Moment bounds for a dimer of corner-sharing t₂g ions with nine electrons

The cluster has six orbitals and nine electrons, with model parameters in eV:
- ions A and B: orbitals xz, yz and xy at ε = 0, with yz and xy raised by 0.5; U = 1.5, J = 0.3
Each atom has Σ εᵢnᵢ + U Σ nᵢ↑nᵢ↓, plus Kanamori's (U − 5J/2)nᵢnⱼ − 2J Sᵢ·Sⱼ + J(c†ᵢ↑c†ᵢ↓cⱼ↓cⱼ↑ + h.c.) for each pair of its orbitals. The hopping −t Σσ (c†ᵢσ cⱼσ + h.c.) has t = 0.2 for A(xz)–B(xz) and A(yz)–B(yz).

E(S) is this finite model's lowest energy with total spin S, measured from 16.6 eV, the rounded minimum without hopping. Do high-degree operators on single atoms or bilinears between atoms give the better lower bound?

Bounds are rounded outwards (lower ones down, upper ones up, after a tiny safety margin that can shift even round values). Gaps and percentages come from the printed numbers, and those marked ≤ are rounded up.

Writing n(s) for n electrons with spin s, the interacting atoms have these lowest energies at and near their fillings:
- A and B: 3(1/2) at 3.417; 3(3/2) at 2.8; 4(0) at 6.7; 4(1) at 6.1; 5(1/2) at 10.5; 6(0) at 15.5

Without hopping, a lowest state has 4(1) on A and 5(1/2) on B, at 6.1 + 10.5. With it, numerical eigenvectors give E(1/2) ≤ −0.13588 and E(3/2) ≤ −0.19999. For certified lower bounds we minimize ⟨H⟩ over symmetric moments that make ⟨X†Y⟩ positive semidefinite for X and Y in one list for the whole cluster, in a state annihilated by Σnᵢ − 9, by the total Sᶻ − S and S⁺, and by operators that lead to an impossible sector. The list always has 1, c, c† and the bilinears within each atom.

One route adds the bilinears between atoms, which gives the D, Q and G conditions. The other makes each interacting atom's density matrix positive, and adds the spin-½ parts of its cubic operators c†cc and quintic ones c†c†ccc, with adjoints, in which just one orbital, a hopping one, appears an odd number of times. For example, with A's orbitals numbered in order, the commutator of c₁↑ with that atom's energy is 1.5n₁↓c₁↑ + 0.6n₂↑c₁↑ + 0.9n₂↓c₁↑ − 0.3S⁻₂c₁↓ + 0.3c†₁↓c₂↓c₂↑ + 0.6n₃↑c₁↑ + 0.9n₃↓c₁↑ − 0.3S⁻₃c₁↓ + 0.3c†₁↓c₃↓c₃↑. Spin dressing adds Sᶻc↑ + S⁻c↓, with an ion's spin and another atom's hopping electron.

constraints | moments for each S | seconds | E(1/2) ≥ | E(3/2) ≥ | gap/|E(1/2)|
atomic density matrices | 138, 138 | 0.2 | −0.401 | −0.20001 | 195%
those + cubic | 278, 278 | 0.7 | −0.241 | −0.20001 | 77%
those + cubic + quintic | 1646, 1646 | 36 | −0.2243 | −0.20001 | 65%
DQG | 114, 114 | 0.3 | −0.2187 | −0.20001 | 61%
DQG + atomic density matrices | 174, 174 | 0.9 | −0.1372 | −0.20001 | 0.97%
both routes | 1654, 1654 | 37 | −0.13590 | −0.20001 | ≤0.02%
both + spin dressing | 1807, 1807 | 47 | −0.13589 | −0.20001 | ≤0.01%

For the doublet, which hopping takes down to −0.136 eV, the two routes do about equally well. The trial states put the doublet 64.11 meV above the quartet, and the table proves at least 64.1 meV. These are some uncertified optimal moments for S = 1/2, each rounded on its own, where a hop is Σσ (c†c + h.c.).

mean of | first row | with cubic | DQG | last row | trial state, symmetrized
electrons in A(xz) | 2.000 | 2.000 | 2.000 | 2.000 | 2.000
electrons in A(yz) | 1.000 | 1.394 | 1.233 | 1.500 | 1.500
electrons in A(xy) | 1.500 | 1.106 | 1.268 | 1.000 | 1.000
spin squared on A | 1.375 | 1.375 | 1.279 | 1.334 | 1.334
hop A(xz)–B(xz) | 0.000 | 0.000 | 0.0001 | 0.000 | 0.000
hop A(yz)–B(yz) | 2.000 | 1.202 | 0.663 | 0.803 | 0.803
spin product of A and B | −1.000 | −1.000 | −0.904 | −0.959 | −0.959

Scaling every hopping changes the comparison as follows.

S | factor | E(S) ≤ | with cubic | gap | DQG | gap
1/2 | 0.25 | −0.0278 | −0.0600 | 116% | −0.155 | 458%
1/2 | 0.5 | −0.0605 | −0.1201 | 99% | −0.168 | 178%
1/2 | 2 | −0.3359 | −0.481 | 43% | −0.4035 | 20%
1/2 | 4 | −1.2378 | −1.3297 | 7.4% | −1.2426 | 0.39%
3/2 | 0.25 | −0.049999 | −0.050001 | ≤0.01% | −0.050001 | ≤0.01%
3/2 | 0.5 | −0.099999 | −0.100001 | ≤0.01% | −0.100001 | ≤0.01%
3/2 | 2 | −0.39999 | −0.40001 | ≤0.01% | −0.40001 | ≤0.01%
3/2 | 4 | −0.9035 | −0.9259 | 2.5% | −0.9059 | 0.27%